An exciton in a polarizable monolayer in a magnetic field

The Rytova–Keldysh attraction with screening length r₀ = 25 is v = ∫₀^∞ e^(−t) dt/√(r² + 625t²). In excitonic units the relative motion in the continuum plane has H = −½∇² + V, with V = −v + 0.0002r² for equal masses and zero pseudomomentum in a field B = 0.04. Enclose E, the second level with angular momentum m = 0.

Bounds are rounded outwards (lower ones down, upper ones up), and coefficients so as to lower each tangent and raise the parabola. Gaps and percentages come from the printed numbers.

Near 0, v ≈ 0.04 ln(28.07/r) + 0.0016r, and far out v ≈ 1/r − 625/r³. Since V ≥ −1/r, the Coulomb level with one node, n = 3/2, gives E ≥ −1²/(2·1.5²) = −2/9. V is convex in 1/r, so it lies above its tangent at r = 6.7, −0.007 − 0.3366/r. Hence E ≥ −0.007 − 0.3366²/(2·1.5²) ≥ −0.03218. V is concave in r², so it lies below the parabola −0.06544 + 0.0003194r² that touches at r = 11. Its frequency is ω = √0.0006388, so E ≤ −0.06544 + 3ω ≤ 0.01039.

Some values, each from the unrounded v:
r | r·v | V | tangent | parabola
0.3 | 0.0546 | −0.182 | −1.13 | −0.0654
1 | 0.135 | −0.135 | −0.344 | −0.0651
2 | 0.217 | −0.108 | −0.175 | −0.0642
5 | 0.379 | −0.0709 | −0.0743 | −0.0575
7 | 0.454 | −0.0550 | −0.0551 | −0.0498
10 | 0.538 | −0.0338 | −0.0407 | −0.0335
20 | 0.705 | 0.0448 | −0.0238 | 0.0623
50 | 0.881 | 0.482 | −0.0137 | 0.733

Temple's E ≥ ⟨H⟩ − variance/(ρ − ⟨H⟩) needs a floor ρ under all but two levels of m = 0. The tangent at r = 9.5, with n = 5/2, gives 0.0288 − 0.6278²/(2·2.5²) ≥ −0.00274, which is below E. Counting nodes in a staircase below V gives ρ = 0.0456.

Lehmann's and Ritz's bounds from (1 + αr)exp(−αr), with a geometric sequence of α chosen afresh in each row. The moments (uncertified) are Ritz's, and the variance is that of the mixture with the highest Temple bound. Gaps are relative to the last ⟨v⟩.
functions | first α | ratio | ⟨r⟩ | ⟨v⟩ | variance | lower | upper | gap/⟨v⟩ | seconds, given the α
2 | 0.28 | 1.2 | 10.1 | 0.0635 | 5.3e-4 | −0.010 | 0.004 | 0.23 | 0.06
3 | 0.33 | 1.2 | 10.2 | 0.0612 | 1.5e-4 | −0.0028 | 0.0005 | 0.053 | 0.04
4 | 0.4 | 1.2 | 9.70 | 0.0623 | 6.9e-5 | −0.0015 | −0.0003 | 0.019 | 0.04
6 | 0.3 | 1.2 | 9.82 | 0.0618 | 1.0e-5 | −0.00079 | −0.00062 | 0.0028 | 0.06
9 | 0.2 | 1.2 | 9.80 | 0.0618 | 4.2e-6 | −0.000686 | −0.000667 | 3.1e-4 | 0.08
13 | 0.3 | 1.2 | 9.80 | 0.0618 | 9.5e-8 | −0.0006720 | −0.0006699 | 3.4e-5 | 0.1
18 | 0.2 | 1.2 | 9.80 | 0.0618 | 1.7e-8 | −0.00067040 | −0.00067004 | 5.8e-6 | 0.2

So −0.00067040 ≤ E ≤ −0.00067004. Half of the variance comes from r < 3.9 with two functions, and from r < 0.020 with 18. Relative to ⟨v⟩, the earlier lower bounds fall short of the best upper one by 358% (Coulomb) and 51% (tangent).

Varying B:
B | tangent | parabola | lower | upper
0.014 | −0.04146 | −0.01693 | −0.026724 | −0.026721
0.028 | −0.03716 | −0.00322 | −0.013862 | −0.013858
0.04 | −0.03218 | 0.01039 | −0.000671 | −0.000670
0.056 | −0.02448 | 0.02992 | 0.018487 | 0.018493
0.112 | 0.0074 | 0.10389 | 0.091790 | 0.091797